LiB⁷⁺ at a bond length of 1.5: bounding the mean distance from the nucleus of charge 3 from both sides by a moment bootstrap

An electron moves around two fixed nuclei on the z axis: A, of charge 5, at z = −0.75, and B, of charge 3, at z = 0.75. The boron nucleus is A, not B. The electron's distances are a from A and b from B. E is the ground-state energy. In atomic units, without the constant Coulomb energy between A and B,
  H = −∇²/2 + V, with V = −5/a − 3/b.
Take it as known from a trial state that E ≤ −14.5073. The trial state's other means are not bounds, however. The task is to bound the mean distance from the nucleus of charge 3 in the exact state, without a basis set.

Use the prolate spheroidal coordinates λ = 2(a + b)/3 and μ = 2(a − b)/3, and let p = λ² − μ², so that λ ≥ 1, −1 ≤ μ ≤ 1 and V = 8μ/(3p) − 32λ/(3p). The lowest state is unique and has no nodes, so it is a function of λ and μ. With Δ = ∇²,
  |∇λ|² = 16(λ² − 1)/(9p), |∇μ|² = 16(1 − μ²)/(9p), ∇λ·∇μ = 0, Δλ = 32λ/(9p), Δμ = −32μ/(9p).
The quantity to bound is the mean of O = 3λ/4 − 3μ/4. In the trial state, which comes from a large variational calculation, this mean is about 1.517 (computed).

Let ψ be the lowest state, ⟨X⟩ the mean of X with weight |ψ|², and g = ∇ ln ψ. For any function f, ⟨f(H − E)⟩ = 0, which after integrating by parts reads
  ⟨f|g|²/2 + f(V − E) − Δf/4⟩ = 0.
For any vector field Y, integrating by parts gives
  ⟨Y·g + div Y/2⟩ = 0,
where div(h∇v) = ∇h·∇v + hΔv. Here Y and ∇f must stay bounded near the charges, have no jumps, and grow at most like a power, so that no boundary term is left. The bootstrap keeps a few of these identities, forgets that they come from a wave function, and allows any probability distribution of the configuration and of g that satisfies them. The bound is the most extreme mean of any allowed distribution. An identity that this distribution already satisfies can't improve it alone. One that it violates may not either, if other distributions tie with it. To prove a bound, add the identities with multipliers, so that f and Y become sums. Completing the square in g gives
  ⟨f(V − E) − Δf/4 + div Y/2 − |Y|²/(2f)⟩ ≤ 0, provided that f ≥ 0.
As f ≥ 0, this stays true with E raised to −14.5073. Call the function in these brackets U. Then if O + U ≥ C everywhere, ⟨O⟩ ≥ C, and if O − U ≤ C everywhere, ⟨O⟩ ≤ C. “Proved” means that this was verified rigorously for all configurations by Bernstein subdivision. Proved bounds are rounded outwards. Limits are for ε → 0⁺, and a vanishing probability can still add to a mean that is large there. The distributions are rounded, so they meet even the kept identities only to within about 3% of their terms.

Each round scans a list of 26 simple identities for single additions, taking each f with its matching Y. It also looks for groups, by adding all the identities up to some degree and, if they gain, dropping the least useful in turn. It sets aside additions that gain too little, are numerically doubtful, or would bring more than 6 new identities or 14 in all. Of the rest it keeps the one with the largest estimate of ln(old gap/new gap)/(n + 1), even if another has a better bound. Here n is the number of identities added, and the gap is to the trial state's mean of O. Any other additions shown are picked afterwards, and only if their bounds are worse and don't nearly tie. The tests on the distributions also come afterwards, and play no part in the choice.

First the lower bound. Start with (1) and (2):
  (1) f = 1: ⟨|g|²⟩/2 + 8⟨μ/p⟩/3 − 32⟨λ/p⟩/3 − E = 0.
  (2) Y = ∇λ: ⟨∇λ·g⟩ + 16⟨λ/p⟩/9 = 0.
With f = 0.001 and Y = 0.01∇λ, ⟨O⟩ ≥ 0.04 is proved.

Round 1. Some of the candidate identities:
  (3) f = μ: ⟨μ|g|²⟩/2 + 8⟨μ/p⟩/9 − 32⟨λμ/p⟩/3 + 8⟨μ²/p⟩/3 − E⟨μ⟩ = 0.
  (4) Y = μ∇λ: ⟨μ∇λ·g⟩ + 16⟨λμ/p⟩/9 = 0.
  (5) Y = ∇μ: ⟨∇μ·g⟩ − 16⟨μ/p⟩/9 = 0.
  (6) Y = μ∇μ: ⟨μ∇μ·g⟩ + 8⟨1/p⟩/9 − 8⟨μ²/p⟩/3 = 0.
  (7) Y = λ∇μ: ⟨λ∇μ·g⟩ − 16⟨λμ/p⟩/9 = 0.
Adding identities to those kept so far would give (computed):
  (3) and (4): no gain (meaning under about 1% of what is left to gain)
  (5): ⟨O⟩ ≥ 0.07
  (6): ⟨O⟩ ≥ 0.91
  (7): ⟨O⟩ ≥ 0.07
  (4): no gain
  (4) and (6): ⟨O⟩ ≥ 1.21
Keep (4) and (6). With f = 0.19 and Y = (0.7 − 0.1μ)∇λ − 0.7μ∇μ, ⟨O⟩ ≥ 1.19 is proved.
The allowed distribution with the smallest ⟨O⟩ is about this one (computed), which no wave function has:
  probability 0.75 at λ = 1.127, μ = −0.89 (0.18 from A), with g = −4.15∇λ − 3.28∇μ
  probability 0.25 at λ = 1.17, μ = 0.7 (0.35 from B), with g = −3.32∇λ + 2.58∇μ

Round 2. Some of the candidate identities, tested on this distribution with E = −14.5073:
  (8) f = λ²: ⟨λ²|g|²⟩/2 + 8⟨1/p⟩/9 − 8⟨λ²/p⟩/3 − 32⟨λ³/p⟩/3 + 8⟨λ²μ/p⟩/3 − E⟨λ²⟩ = 0.
    Here the left side is 14.8 + 1.6 − 6.4 − 28.8 − 4.0 + 18.8 ≈ −4.0.
  (9) Y = λ²∇λ: ⟨λ²∇λ·g⟩ + 32⟨λ³/p⟩/9 − 16⟨λ/p⟩/9 = 0.
    Here the left side is −4.82 + 9.61 − 3.74 ≈ 1.05.
  (10) f = μ²: ⟨μ²|g|²⟩/2 − 8⟨1/p⟩/9 + 8⟨μ²/p⟩/3 − 32⟨λμ²/p⟩/3 + 8⟨μ³/p⟩/3 − E⟨μ²⟩ = 0.
    Here the left side is 8.5 − 1.6 + 3.7 − 16.7 − 2.7 + 10.4 ≈ 1.6.
  (5) as above.
    Here the left side is −1.24 + 2.13 ≈ 0.89.
  (3) as above.
    Here the left side is −7.2 − 1.1 + 14.3 + 3.7 − 7.1 ≈ 2.6.
  (11) Y = μ²∇λ: ⟨μ²∇λ·g⟩ + 16⟨λμ²/p⟩/9 = 0.
    Here the left side is −2.78 + 2.78 ≈ 0.00.
Adding identities to those kept so far would give (computed):
  (8) and (9): no gain
  (5): ⟨O⟩ ≥ 1.28
  (3): ⟨O⟩ ≥ 1.29
  (10) and (11): ⟨O⟩ ≥ 1.32
Keep (10) and (11). Leaving one of them out would give, for example (computed):
  (10) alone: ⟨O⟩ ≥ 1.28
  (11) alone: no gain
With f = 0.214 + 0.15μ² and Y = (0.8 − 0.14μ + 0.5μ²)∇λ − 1.16μ∇μ, ⟨O⟩ ≥ 1.317 is proved.
The allowed distribution with the smallest ⟨O⟩ is about this one (computed), which no wave function has:
  probability 0.69 at λ = 1.134, μ = −0.81 (0.24 from A), with g = −3.97∇λ − 3.01∇μ
  probability 0.16 at λ = 1.16, μ = 0.5 (0.50 from B), with g = −3.4∇λ + 2.31∇μ
  probability 0.15 at λ = 1.134, μ = −1 (on the axis, 0.10 from A), with g = −3.96∇λ − 3.19∇μ

Round 3. Some of the candidate identities, tested on this distribution with E = −14.5073:
  (5) as above.
    Here the left side is −1.57 + 2.38 ≈ 0.81.
  (12) f = λ: ⟨λ|g|²⟩/2 − 8⟨λ/p⟩/9 − 32⟨λ²/p⟩/3 + 8⟨λμ/p⟩/3 − E⟨λ⟩ = 0.
    Here the left side is 12.0 − 1.8 − 24.3 − 4.0 + 16.5 ≈ −1.6.
  (13) Y = λ∇λ: ⟨λ∇λ·g⟩ + 8⟨λ²/p⟩/3 − 8⟨1/p⟩/9 = 0.
    Here the left side is −4.06 + 6.08 − 1.57 ≈ 0.45.
Adding identities to those kept so far would give (computed):
  (5): ⟨O⟩ ≥ 1.399
  (12) and (13): ⟨O⟩ ≥ 1.362
Keep (5). With f = 0.169 + 0.06μ² and Y = (0.61 − 0.13μ + 0.18μ²)∇λ + (0.2 − 0.56μ)∇μ, ⟨O⟩ ≥ 1.396 is proved.
The allowed distribution with the smallest ⟨O⟩ is about this one (computed), which no wave function has:
  probability 0.769 at λ = 1.133, μ = −0.75 (0.29 from A), with g = −3.99∇λ − 3.06∇μ
  probability 0.19 at λ = 1.132, μ = −1 (on the axis, 0.099 from A), with g = −4.02∇λ − 3.32∇μ
  probability 0.041 at λ = 1.19, μ = 0.9 (0.22 from B), with g = −2.94∇λ + 1.4∇μ

Round 4. Some of the candidate identities, tested on this distribution with E = −14.5073:
  (12) as above.
    Here the left side is 12.6 − 1.8 − 24.9 − 4.3 + 16.5 ≈ −1.9.
  (13) as above.
    Here the left side is −4.14 + 6.21 − 1.61 ≈ 0.46.
  (7) as above.
    Here the left side is −2.84 + 2.84 ≈ 0.00.
Adding identities to those kept so far would give (computed):
  (12) and (13): ⟨O⟩ ≥ 1.436
  (7): no gain
Keep (12) and (13). Leaving one of them out would give, for example (computed):
  (12) alone: no gain
With f = 0.1228 + 0.037λ + 0.057μ² and Y = (0.406 + 0.23λ − 0.13μ + 0.1μ²)∇λ + (0.19 − 0.54μ)∇μ, ⟨O⟩ ≥ 1.434 is proved.

Now the upper bound. Start with (1) and (2).
No bound is found with these alone, so the search first adds (6) and (12).
With f = 0.052λ − 0.02 and Y = 0.15∇λ − 0.2μ∇μ, ⟨O⟩ ≤ 1.696 is proved.
The allowed distribution with the largest ⟨O⟩ is about this one (computed), which no wave function has:
  probability 0.59 at λ = 1.09, μ = −0.88 (0.16 from A), with g = −4.09∇λ − 4.8∇μ
  probability 0.41 at λ = 1.49, μ = −1 (on the axis, 0.37 from A), with g = −2.61∇λ − 3.48∇μ
  probability 0.073ε at λ = 1/ε + 1, μ = 0 (far away, in the midplane), with g = 0

Round 1. Some of the candidate identities, tested on this distribution with E = −14.5073:
  (5) as above.
    Here the left side is −2.75 + 2.83 ≈ 0.08.
  (3) as above.
    Here the left side is −11.8 − 1.4 + 19.9 + 3.8 − 13.5 ≈ −3.0.
  (4) as above.
    Here the left side is 3.62 − 3.32 ≈ 0.30.
  (7) as above.
    Here the left side is −2.99 + 3.32 ≈ 0.33.
  (14) Y = μ²∇μ: ⟨μ²∇μ·g⟩ + 16⟨μ/p⟩/9 − 32⟨μ³/p⟩/9 = 0.
    Here the left side is −2.13 − 2.83 + 4.65 ≈ −0.31.
  (15) Y = λμ∇λ: ⟨λμ∇λ·g⟩ + 8⟨λ²μ/p⟩/3 − 8⟨μ/p⟩/9 = 0.
    Here the left side is 4.71 − 5.97 + 1.41 ≈ 0.15.
  (13) as above.
    Here the left side is −4.96 + 6.51 − 1.57 ≈ −0.02.
Adding identities to those kept so far would give (computed):
  (5): ⟨O⟩ ≤ 1.670
  (14): ⟨O⟩ ≤ 1.673
  (15): no gain
  (13): ⟨O⟩ ≤ 1.689
  (3), (4), (7) and (13): ⟨O⟩ ≤ 1.552
Keep (3), (4), (7) and (13). Leaving one of them out would give, for example (computed):
  (3), (4) and (7) alone: ⟨O⟩ ≤ 1.604
  (3), (4) and (13) alone: ⟨O⟩ ≤ 1.652
With f = 0.0472 + 0.2011λ − 0.245μ and Y = (0.344 + 0.7λ − 0.9μ)∇λ + (0.8λ − 0.935μ)∇μ, ⟨O⟩ ≤ 1.553 is proved.
The allowed distribution with the largest ⟨O⟩ is about this one (computed), which no wave function has:
  probability 0.979 at λ = 1.146, μ = −0.87 (0.21 from A), with g = −3.93∇λ − 3.53∇μ
  probability 0.011 at λ = 1, μ = −0.96 (between A and B, 0.030 from A), with g = −3.95∇λ − 3.51∇μ
  probability 0.01 at λ = 1.035, μ = 0.99505 (0.030 from B), with g = −15∇λ + 8.86∇μ
  probability 0.073ε at λ = 1/ε + 1, μ = 0 (far away, in the midplane), with g = −3.48∇λ − 3.98∇μ

Round 2. Some of the candidate identities, tested on this distribution with E = −14.5073:
  (14) as above.
    Here the left side is −2.08 − 2.74 + 4.13 ≈ −0.69.
  (5) as above.
    Here the left side is −2.73 + 2.74 ≈ 0.01.
  (16) f = λμ: ⟨λμ|g|²⟩/2 + 8⟨λμ²/p⟩/3 − 32⟨λ²μ/p⟩/3 − E⟨λμ⟩ = 0.
    Here the left side is −10.5 + 4.8 + 21.5 − 14.2 ≈ 1.6.
  (15) as above.
    Here the left side is 3.60 − 5.37 + 1.37 ≈ −0.40.
  (10) as above.
    Here the left side is 11.2 − 1.8 + 4.2 − 19.0 − 3.1 + 11.0 ≈ 2.5.
  (11) as above.
    Here the left side is −3.15 + 3.17 ≈ 0.02.
Adding identities to those kept so far would give (computed):
  (14): ⟨O⟩ ≤ 1.5259
  (5): no gain
  (15) and (16): ⟨O⟩ ≤ 1.5398
  (10) and (11): ⟨O⟩ ≤ 1.5264
Keep (14). With f = −0.0076 + 0.1427λ − 0.12μ and Y = (0.1443 + 0.46λ − 0.4μ)∇λ + (0.5λ − 0.471μ − 0.05μ²)∇μ, ⟨O⟩ ≤ 1.5262 is proved.
The allowed distribution with the largest ⟨O⟩ is about this one (computed), which no wave function has:
  probability 0.737 at λ = 1.128, μ = −0.76 (0.28 from A), with g = −3.95∇λ − 3.65∇μ
  probability 0.26 at λ = 1.144, μ = −1 (on the axis, 0.11 from A), with g = −3.88∇λ − 3.6∇μ
  probability 0.003 at λ = 1.07, μ = 1 (on the axis, 0.053 from B), with g = −9.43∇λ − 0.56∇μ
  probability 0.085ε at λ = 1/ε + 1, μ = 0 (far away, in the midplane), with g = −3.22∇λ − 3.5∇μ

Round 3. Some of the candidate identities, tested on this distribution with E = −14.5073:
  (5) as above.
    Here the left side is −2.91 + 2.89 ≈ −0.02.
  (10) as above.
    Here the left side is 9.1 − 1.7 + 3.9 − 17.9 − 3.4 + 10.0 ≈ 0.0.
  (11) as above.
    Here the left side is −3.02 + 2.98 ≈ −0.04.
  (8) as above.
    Here the left side tends to +∞.
  (9) as above.
    Here the left side tends to −∞.
Adding identities to those kept so far would give (computed):
  (5), (8), (10) and (11): ⟨O⟩ ≤ 1.5180
  (8) and (9): ⟨O⟩ ≤ 1.5242
  (5): ⟨O⟩ ≤ 1.5249
Keep (5), (8), (10) and (11). Leaving one of them out would give, for example (computed):
  (5), (10) and (11) alone: ⟨O⟩ ≤ 1.5235
  (5), (8) and (10) alone: ⟨O⟩ ≤ 1.5230
With f = 0.252117 + 0.1124λ − 0.2684μ + 0.004λ² − 0.095μ² and Y = (1.09587 + 0.419λ − 0.936μ − 0.38μ²)∇λ + (0.9 + 0.36λ − 1.1422μ − 0.3876μ²)∇μ, ⟨O⟩ ≤ 1.5181 is proved.
One more round was tried, but did not end in a better proved bound.

Together, 1.434 ≤ ⟨O⟩ ≤ 1.5181.